Delsarte–Yudin and Cohn–Woo three-point bounds for 31 axes on ℝP³ with the frame potential (1 − r²)⁵

N = 31 undirected axes in ℝ⁴ act as classical particles. Two at an angle θ have the distance r = sin θ. (As unit quaternions they are orientations of a rigid body, and θ is half the rotation angle.) The energy E sums (1 − r²)⁵ over all 465 pairs, and E₀ is its minimum.

Bounds are rounded outwards (lower ones down, upper ones up). The percentages that pairs and triples leave or close come from the printed bounds.

With t = cos²θ, a pair has f(t) = t⁵. The zonal polynomials of ℝP³ are P₁ = (4t − 1)/3, P₂ = (16t² − 12t + 1)/5, P₃ = (64t³ − 80t² + 24t − 1)/7, P₄ = (256t⁴ − 448t³ + 240t² − 40t + 1)/9, … By the addition theorem, each structure factor S_k = 1 + (2/31) Σ_pairs P_k(t) is a sum of squares. For h = Σ c_k P_k,
E = 480.5 c₀ − 15.5 h(1) + Σ_pairs (f − h) + 15.5 Σ_(k≥1) c_k S_k,
so E₀ ≥ 480.5 c₀ − 15.5 h(1) if h ≤ f and c₁, c₂, … ≥ 0.

Where should h touch f? The uniform moments are ⟨t^j⟩ = 1/4, 1/8, 5/64, 7/128, … If S₁ to S_m vanished, a particle's 30 partners would have Σ t^j = 31⟨t^j⟩ − 1 = 27/4, 23/8, 91/64, 89/128, … up to j = m. Rule m, the Gauss or Radau quadrature for these sums, puts w partners at each root t of a polynomial. As f's derivatives are nonnegative, its Hermite interpolant there is an h ≤ f. Each has c_k ≥ 0, and proves E₀ ≥ 15.5 Σ w f. The last column is the rule's own 1 + Σ w P_(m+1)(t), which no real configuration can make negative. All entries are calculated from the unrounded t and w.
m | polynomial | t (w) | f(t) | lower bound | S_(m+1)
1 | 40t − 9 | 9/40 (30) | 0.0005767 | 0.26 | −4.3
2 | t(54t − 23) | 0 (14.15), 0.426 (15.85) | 0, 0.01402 | 3.44 | −1.8
3 | 336t² − 192t + 11 | 0.065 (19.12), 0.507 (10.88) | 1.124×10⁻⁶, 0.03345 | 5.641 | 0.66
At m = 4, the rule has a root outside (0, 1). Rule 3 has S₅ = 3.8, S₆ = −1.3, S₇ = 1.2, S₈ = 1.2, S₉ = 1.5. Imposing S_k ≥ 0 up to k = 16 gives 5.792.

For an explicit h of degree 3, round the nodes to 0.05, 0.05, 0.5, 0.5 (doubled where h is tangent). Calculated unrounded and shown to 5 decimals (or to one digit where that would give 0), f's divided differences are
order 0: 3×10⁻⁷, 3×10⁻⁷, 0.03125, 0.03125
order 1: 0.00003, 0.06944, 0.3125
order 2: 0.15425, 0.54013
order 3: 0.8575
h = 3×10⁻⁷ + 0.00003(t − 0.05) + 0.15425(t − 0.05)² + 0.8575(t − 0.05)²(t − 0.5)
= −0.00069 + 0.02963t − 0.36025t² + 0.8575t³
= 0.02868 + 0.18134 P₁ + 0.22238 P₂ + 0.09379 P₃.
Here f − h = (t − 0.05)²(t − 0.5)² f⁽⁴⁾(ξ)/24 ≥ 0, h(1) = 0.52619 and E₀ ≥ 5.62.

Could real particles follow rule 3? Call its shells A, B. The polynomials ℓ_a = Σ ℓ_ak P_k that are 1 on shell a and 0 on the others are 0.5808 − 1.6959 P₁, 0.4192 + 1.6959 P₁. Sums of their products would be uniform averages, so a pair in shell c, at t, would carry 31 Σ ℓ_ak ℓ_bk P_k(t)/n_k − ℓ_a(1)δ_bc − ℓ_b(1)δ_ac triangles with the other sides a and b, where n_k = 1, 9 counts harmonics. The table uses the unrounded t and ℓ.
ab on c | Gram determinant (best signs) | count
AA on A | 0.839 | 10.237
AB on A | 0.456 | 7.882
BB on A | 0.179 | 3
AA on B | 0.456 | 13.848
AB on B | 0.179 | 5.271
BB on B | 0.201 | 4.611
The counts aren't all integers.

For three distinct particles x, y, z let u = x·y, v = x·z, p = y·z − uv and q = (1 − u²)(1 − v²). The zonal polynomials of the azimuths about x become Q₀ = 1, Q₁ = p, Q₂ = (3p² − q)/2, Q₃ = (5p³ − 3pq)/2, Q₄ = (35p⁴ − 30p²q + 3q²)/8, Q₅ = (63p⁵ − 70p³q + 15pq²)/8, … Averaged over triples, for i, j of the parity of k, M_k[i, j] = 29⟨u^i v^j Q_k⟩ + ⟨u^(i+j) (1 − u²)^k⟩ is positive semidefinite, by the same addition theorem, and the Gram determinant requires q ≥ p². A semidefinite program adds this up to total degree D, and interval arithmetic verifies its bound.
D | moments | nearest shells t (w) with w > 0.06, uncertified | lower bound | seconds
12 | 33 | 0.01 (6.8), 0.11 (12.9), 0.52 (10.3) | no gain | 0.6
16 | 63 | 0.01 (5.3), 0.1 (14.5), 0.52 (10.2) | 5.805 | 0.8
20 | 107 | 0.01 (4.4), 0.06 (8), 0.13 (7.2), 0.43 (1.6), 0.53 (8.7) | 5.879 | 4.3
24 | 168 | 0.02 (6.7), 0.11 (13.1), 0.51 (10.2) | 5.903 | 38
At D = 16, 20 and 24 the partners aren't all resolved into sharp shells. Each t is a group's mean, and the rms spread about the means is 0.02, 0.02 and 0.03.

The best of 1000 numerical descents has, numerically, 17 kinds of site, with t from 0 to 0.610. Its verified energy gives 5.903 ≤ E₀ ≤ 6.110. Pairs alone leave 5.2% of the upper bound. Triples close 0% of that at D = 12, 4.1% at D = 16, 27.4% at D = 20 and 34.9% at D = 24, leaving 3.4%.

At D = 20 the gain over pairs (uncertified) falls to 82% without M₀, 30% without M₁, 23% without M₂, 4% without M₃, 52% without M₄ and 57% without M₅. It stays above 95% without q ≥ p². These tests don't cover the other constraints. At D = 24, S₁ to S₇ are 0.0015, 0.0027, 0.0058, 0.97, 2.8, 0.14, 0.16 in the relaxed optimum and 0.0017, 0.0035, 0.015, 1.2, 2.4, 0.22, 0.63 in the trial. On the trial, the certificate's slack comes from M₄ (20%), M₆ (18%), M₅ (15%), M₃ (13%), penalized triangles (11%), M₂ (8%), M₀ (6%) and smaller terms (9%).